Beyond T2 with three-electron density matrices: fluoroketene (FCHCO) with C1–O at 2.3 Å, (6e, 6o)

The model geometry is planar Cs, with these bond lengths in Å: C1–O 1.16; C1–C2 1.30; C2–F 1.34; C2–H 1.09. Angles: O–C1–C2 180°, F–C2–C1 126°, H–C2–C1 120°. From there C1–O is set to 2.3 Å, the pieces moving rigidly. H is the Coulomb Hamiltonian of 6 electrons in the 6 natural orbitals of a ¹A′ CASSCF/cc-pVDZ solution, with 12 inner orbitals (10 a′, 2 a″) kept full. This finite model is defined by its integrals in double precision, and its lower bounds say nothing about the continuum.

Orbitals (Cs labels; main atomic weights):
1 (a″): π(C1–C2); C1 2p 52%, C2 2p 46%
2 (a′): σ(C1–O); O 2p 50%, C1 2p 28%
3 (a′): in-plane π(C1–O); O 2p 57%, C1 2p 40%
4 (a′): in-plane π*(C1–O); C1 2p 52%, O 2p 44%
5 (a′): σ*(C1–O); O 2p 50%, C1 2p 26%
6 (a″): π*(C1–C2); C2 2p 49%, C1 2p 48%

The determinant Φ with occupations |222000⟩ lies at −250.0318 hartree. E is H's lowest singlet eigenvalue, in millihartree (mEh) from there, and −E will be called the correlation energy. How much of the gap that the two-electron conditions leave do the four three-electron conditions close, and which of them matter?

Energy bounds are rounded outwards (lower ones down, upper ones up). The gaps and percentages that follow come from the printed numbers, except the last sentence's shares, which are rounded to add up to 100%.

⟨H⟩ is linear in the one- and two-electron density matrices (the moments), so its minimum under conditions that every state obeys is a lower bound, here certified in interval arithmetic. The minimizing moments are called the optimum. With annihilators a, occupations n = a†a and their total N, ⟨B†B⟩ ≥ 0 for any linear combination B of monomials aa (D), a†a† (Q) or a†a (G). For aaa (T1) or a†aa (T2), the three-electron terms cancel in ⟨B†B + BB†⟩ ≥ 0. The moments are spin-invariant, and obey the sum rules ⟨X(N − 6)⟩ = ⟨XS_z⟩ = 0 for X = 1 or a†a.

Full CI (95 ¹A′ functions) gives a state Ψ with the leading weights |222000⟩ 0.410, |220200⟩ 0.198, |211110⟩ 0.148, |202020⟩ 0.088, |200220⟩ 0.076, |022002⟩ 0.017. With such a weight, Φ may lie well above the Hartree–Fock determinant, which would make relative gaps look smaller. Ψ proves E ≤ −377.5985 and is numerically exact, so a lower bound's gap to that is its own slack. With two-electron moments alone:
conditions | E ≥ | gap | gap over −E | seconds
DQG | −393.56 | 15.9615 | 4.2% | 0.07
DQG+T1 | −382.10 | 4.5015 | 1.2% | 0.1
DQG+T1+T2 | −378.825 | 1.2265 | 0.32% | 0.6

T1 and T2 each ask only that a sum of two squares be positive. With three-electron moments as further unknowns, each square can be held positive alone: ⟨B†B⟩ ≥ 0 for B of type aaa (D3) and a†a†a† (Q3), which add up to T1, and a†aa (E3) and a†a†a (F3), which add up to T2. The sum rules, now also with X = a†a†aa, tie the 20 electron triples to the 15 pairs. The unknowns grow from 204 to 1,579, and the new conditions are matrices of these sizes, by spatial symmetry.
operators | a′ | a″
D3, Q3, spin 1/2 | 36 | 34
D3, Q3, spin 3/2 | 8 | 12
E3, F3, spin 1/2 | 112 | 104
E3, F3, spin 3/2 | 44 | 46

Each line below adds some of them to DQG+T1+T2. An eigenvalue is the least value of a condition's mean square over B with coefficients of norm 1, and the last column has those below −10⁻⁵ of the conditions left out, at the optimum found. That optimum is uncertified. Its three-electron moments do not enter ⟨H⟩ and need not be unique, so one violated inequality can sometimes be mended at no cost, even where the whole condition cannot.
added | E ≥ | gap over −E | share of the DQG+T1+T2 gap closed | seconds | eigenvalues
D3 and Q3 | −378.704 | 0.29% | 9.9% | 3.3 | E3 −0.020, F3 −0.016
E3 | −377.7931 | 0.052% | 84% | 4.8 | D3 −0.00011, Q3 −0.0018, F3 −0.0020
F3 | −377.7658 | 0.044% | 86% | 6.0 | D3 −0.0014, Q3 −0.00012, E3 −0.0016
E3 and F3 | −377.6692 | 0.019% | 94% | 5.2 | D3 −0.00002, Q3 −0.00002
all four | −377.6655 | 0.018% | 95% | 5.8 | –

With D3 and Q3, the optimum violates E3, for example on orbitals 1 [π(C1–C2)], 2 [σ(C1–O)], 3 [in-plane π(C1–O)], 4 [in-plane π*(C1–O)], 5 [σ*(C1–O)] and 6 [π*(C1–C2)]. Take B₁ = a†₆↓a₅↑a₁↑, B₂ = a†₁↓a₆↑a₅↑ and B₃ = a†₂↓a₄↑a₃↑.
rounded mean of | Ψ | optimum
B₁†B₁ = n₁↑n₅↑(1−n₆↓) = n₁↑n₅↑ − n₁↑n₅↑n₆↓ | 0.2455 | 0.2459
B₂†B₂ = (1−n₁↓)n₅↑n₆↑ | 0.0123 | 0.0105
B₃†B₃ = (1−n₂↓)n₃↑n₄↑ | 0.0015 | 0.0009
B₁†B₂ = n₅↑a†₁↑a†₁↓a₆↓a₆↑ | −0.0522 | −0.0492
B₁†B₃ = a†₁↑a†₅↑a₆↓a†₂↓a₄↑a₃↑ = a†₁↑a†₂↓a†₅↑a₆↓a₄↑a₃↑ | 0.0002 | 0.0015
B₂†B₃ = a†₅↑a†₆↑a₁↓a†₂↓a₄↑a₃↑ = −a†₂↓a†₅↑a†₆↑a₄↑a₃↑a₁↓ | 0.0001 | 0.0041
For B = B₁ + 4B₂ − 4B₃, the last column gives ⟨B†B⟩ = 0.2459 + 16×0.0105 + 16×0.0009 − 8×0.0492 − 8×0.0015 − 32×0.0041 = −0.1085, against 0.0439 in Ψ. T2 lets this pass, because the optimum's ⟨BB†⟩ is about 10, which makes up for it. Imposing this 3×3 block alone gains next to nothing.

With E3, the optimum violates F3, for example on orbitals 1 [π(C1–C2)], 2 [σ(C1–O)], 3 [in-plane π(C1–O)], 4 [in-plane π*(C1–O)], 5 [σ*(C1–O)] and 6 [π*(C1–C2)]. Take B₁ = a†₅↑a†₅↓a₃↓, B₂ = a†₆↑a†₆↓a₄↓, B₃ = a†₂↑a†₂↓a₃↓ and B₄ = a†₁↑a†₁↓a₄↓.
rounded mean of | Ψ | optimum
B₁†B₁ = n₃↓(1−n₅↑)(1−n₅↓) = n₃↓ − n₃↓n₅↑ − n₃↓n₅↓ + n₃↓n₅↑n₅↓ | 0.43294 | 0.43457
B₂†B₂ = n₄↓(1−n₆↑)(1−n₆↓) | 0.35259 | 0.35088
B₃†B₃ = (1−n₂↑)(1−n₂↓)n₃↓ | 0.09575 | 0.09552
B₄†B₄ = (1−n₁↑)(1−n₁↓)n₄↓ | 0.01559 | 0.01561
B₁†B₂ = a†₃↓a₅↓a₅↑a†₆↑a†₆↓a₄↓ = a†₃↓a†₆↑a†₆↓a₅↓a₅↑a₄↓ | −0.00093 | −0.00180
B₁†B₃ = n₃↓a†₂↑a†₂↓a₅↓a₅↑ | −0.20197 | −0.20252
B₁†B₄ = a†₃↓a₅↓a₅↑a†₁↑a†₁↓a₄↓ = a†₁↑a†₁↓a†₃↓a₅↓a₅↑a₄↓ | 0.00050 | 0.00349
B₂†B₃ = a†₄↓a₆↓a₆↑a†₂↑a†₂↓a₃↓ = a†₂↑a†₂↓a†₄↓a₆↓a₆↑a₃↓ | 0.00109 | 0.00203
B₂†B₄ = n₄↓a†₁↑a†₁↓a₆↓a₆↑ | −0.07405 | −0.07378
B₃†B₄ = a†₃↓a₂↓a₂↑a†₁↑a†₁↓a₄↓ = a†₁↑a†₁↓a†₃↓a₄↓a₂↓a₂↑ | −0.00025 | −0.00286
For B = 3B₁ + 3B₂ + 7B₃ + 13B₄, the last column gives ⟨B†B⟩ = 9×0.43457 + 9×0.35088 + 49×0.09552 + 169×0.01561 − 18×0.00180 − 42×0.20252 + 78×0.00349 + 42×0.00203 − 78×0.07378 − 182×0.00286 = −0.06850, against 0.16013 in Ψ. T2 lets this pass, because the optimum's ⟨BB†⟩ is about 94, which makes up for it. Imposing this 4×4 block alone gives E ≥ −377.7927, closing 0.2% of the gap of that rung.

With F3, the optimum violates E3, for example on orbitals 1 [π(C1–C2)], 2 [σ(C1–O)], 3 [in-plane π(C1–O)], 4 [in-plane π*(C1–O)], 5 [σ*(C1–O)] and 6 [π*(C1–C2)]. Take B₁ = a†₄↓a₁↓a₁↑, B₂ = a†₃↓a₂↓a₂↑, B₃ = a†₃↓a₅↓a₅↑ and B₄ = a†₄↓a₆↓a₆↑.
rounded mean of | Ψ | optimum
B₁†B₁ = n₁↑n₁↓(1−n₄↓) = n₁↑n₁↓ − n₁↑n₁↓n₄↓ | 0.57629 | 0.57746
B₂†B₂ = n₂↑n₂↓(1−n₃↓) | 0.21332 | 0.21256
B₃†B₃ = (1−n₃↓)n₅↑n₅↓ | 0.08477 | 0.08462
B₄†B₄ = (1−n₄↓)n₆↑n₆↓ | 0.02483 | 0.02480
B₁†B₂ = a†₁↑a†₁↓a₄↓a†₃↓a₂↓a₂↑ = −a†₁↑a†₁↓a†₃↓a₄↓a₂↓a₂↑ | 0.00025 | 0.00107
B₁†B₃ = a†₁↑a†₁↓a₄↓a†₃↓a₅↓a₅↑ = −a†₁↑a†₁↓a†₃↓a₅↓a₅↑a₄↓ | −0.00050 | −0.00194
B₁†B₄ = (1−n₄↓)a†₁↑a†₁↓a₆↓a₆↑ | −0.11947 | −0.11969
B₂†B₃ = (1−n₃↓)a†₂↑a†₂↓a₅↓a₅↑ | −0.13178 | −0.13119
B₂†B₄ = a†₂↑a†₂↓a₃↓a†₄↓a₆↓a₆↑ = −a†₂↑a†₂↓a†₄↓a₆↓a₆↑a₃↓ | −0.00109 | −0.00302
B₃†B₄ = a†₅↑a†₅↓a₃↓a†₄↓a₆↓a₆↑ = −a†₄↓a†₅↑a†₅↓a₆↓a₆↑a₃↓ | 0.00093 | 0.00351
For B = 2B₁ − 2B₂ − 3B₃ + 10B₄, the last column gives ⟨B†B⟩ = 4×0.57746 + 4×0.21256 + 9×0.08462 + 100×0.02480 − 8×0.00107 + 12×0.00194 − 40×0.11969 − 12×0.13119 + 40×0.00302 − 60×0.00351 = −0.03530, against 0.03601 in Ψ. T2 lets this pass, because the optimum's ⟨BB†⟩ is about 34, which makes up for it. Imposing this 4×4 block alone gives E ≥ −377.7651, closing 0.4% of the gap of that rung.

The optima can be compared with Ψ. In this selection, n with no arrow counts both spins, and S is an orbital's spin.
rounded mean of | Ψ | all four | DQG+T1+T2 | DQG
n₁ | 1.888 | 1.888 | 1.883 | 1.839
n₂ | 1.467 | 1.468 | 1.475 | 1.551
n₃ | 1.234 | 1.235 | 1.253 | 1.230
n₄ | 0.763 | 0.762 | 0.736 | 0.682
n₅ | 0.536 | 0.535 | 0.541 | 0.570
n₆ | 0.112 | 0.112 | 0.113 | 0.129
a†₄↑a†₄↓a₃↓a₃↑ | −0.391 | −0.391 | −0.384 | −0.363
a†₅↑a†₅↓a₂↓a₂↑ | −0.334 | −0.334 | −0.331 | −0.329
a†₆↑a†₆↓a₁↓a₁↑ | −0.194 | −0.193 | −0.192 | −0.224
S₄·S₅ | −0.100 | −0.100 | −0.103 | −0.086
S₂·S₃ | −0.100 | −0.100 | −0.102 | −0.092

So −377.6655 ≤ E ≤ −377.5985. The three-electron conditions divide the gap by about 1.2265/0.0670 = 18, for 9.7 times the run time. What is left is the sum of the certificate's squares in Ψ. In the one found, before rounding, F3 holds 53%, E3 holds 43% and the others 4%.